A stack of four layers of electrons

Fermions with the Coulomb interaction fill parallel planes, each with density 1/(πr_s²) and a neutralizing background in that plane, with no tunnelling. In Hartree units, we bound the ground-state energy per particle, ε, for d = 5, 8 and 20.

Layer | Height z | Charge | r_s | Flavours | Principal masses
1 | 0 | −1 | 8 | 2 | 1
2 | d | −1 | 8 | 6 | 1
3 | 3d | −1 | 10 | 1 | 2
4 | 4d | −1 | 15 | 2 | 0.5, 2.5

Bounds on ε are rounded outwards (lower ones down, upper ones up). Gaps and the trial's gain come from the printed numbers.

A layer with ν flavours has kinetic energy at least t = 1/(ν m r_s²), and its Fermi sea has the exchange energy −8/(3π√ν r_s), with m the masses' geometric mean and exchange reduced by the ellipse. From above, each layer is independently a sea, a polarized sea or a crystal (a polarized determinant of Gaussians on a triangular lattice). Let x be its share of the particles.

Layer | Share x | t | Exchange | Best state | Kinetic | Potential
1 | 225/658 | 0.007812 | −0.0750 | crystal | 0.02243 | −0.11791
2 | 225/658 | 0.002604 | −0.0433 | crystal | 0.02243 | −0.11791
3 | 144/658 | 0.005000 | −0.0849 | crystal | 0.01183 | −0.10130
4 | 64/658 | 0.001988 | −0.0385 | crystal | 0.00923 | −0.06495
So Σxt = 0.004849 and ε ≤ −0.0902.

From below (Onsager, Lieb–Narnhofer), smear each charge of layer i, and its background, over a ball of radius Rᵢ, and let zᵢⱼ be the layers' distances. By Newton's theorem that can only lower repulsion. The smeared energy is positive, once the self-energies 3x/(5R) are added. A sheet's potential is −2πn|z|, so unsmearing the backgrounds costs xᵢ⟨|zᵢⱼ + h − h′| − zᵢⱼ⟩/r_s,j² for each ordered pair of layers, h and h′ being heights in their balls. Within a layer that's 18xR/(35r_s²). For hollow shells 3/5 and 18/35 become 1/2 and 2/3.

d = 5 | 1 | 2 | 3 | 4
R | 7 | 6.8 | 8.9 | 9.9
R/r_s | 0.88 | 0.85 | 0.89 | 0.66
self-energy | 0.029310 | 0.030172 | 0.014754 | 0.005895
own background | 0.019234 | 0.018685 | 0.010017 | 0.002201
The overlap 1–2 (7 + 6.8 > 5) costs 0.005726, 3–4 (8.9 + 9.9 > 5) costs 0.002637 and 2–3 (6.8 + 8.9 > 10) costs 0.000323. The remaining overlaps 1–3 and 2–4 together cost less than 0.000001. So ε ≥ 0.004849 − 0.080131 − 0.050137 − 0.008687, which certifies −0.1342.

d = 8 | 1 | 2 | 3 | 4
R | 7.7 | 7.7 | 9.8 | 11
R/r_s | 0.96 | 0.96 | 0.98 | 0.73
self-energy | 0.026645 | 0.026645 | 0.013399 | 0.005305
own background | 0.021158 | 0.021158 | 0.011030 | 0.002446
The overlap 1–2 (7.7 + 7.7 > 8) costs 0.001775 and 3–4 (9.8 + 11 > 8) costs 0.001347. The remaining overlap 2–3 costs less than 0.000001. So ε ≥ 0.004849 − 0.071994 − 0.055792 − 0.003123, which certifies −0.1261.

d = 20 | 1 | 2 | 3 | 4
R | 8.6 | 8.6 | 10.7 | 15.7
R/r_s | 1.1 | 1.1 | 1.1 | 1.0
self-energy | 0.023857 | 0.023857 | 0.012272 | 0.003717
own background | 0.023631 | 0.023631 | 0.012043 | 0.003490
The overlap 3–4 (10.7 + 15.7 > 20) costs 0.000023. So ε ≥ 0.004849 − 0.063703 − 0.062795 − 0.000023, which certifies −0.1217.

ε ≥ | d = 5 | d = 8 | d = 20
equal shells | −0.1419 (R = 5.9) | −0.1329 (R = 6.5) | −0.1284 (R = 7.5)
unequal shells | −0.1403 | −0.1315 | −0.1267
unequal balls | −0.1342 | −0.1261 | −0.1217
best gap/0.0950, the trial's gain over Σxt | 46% | 38% | 33%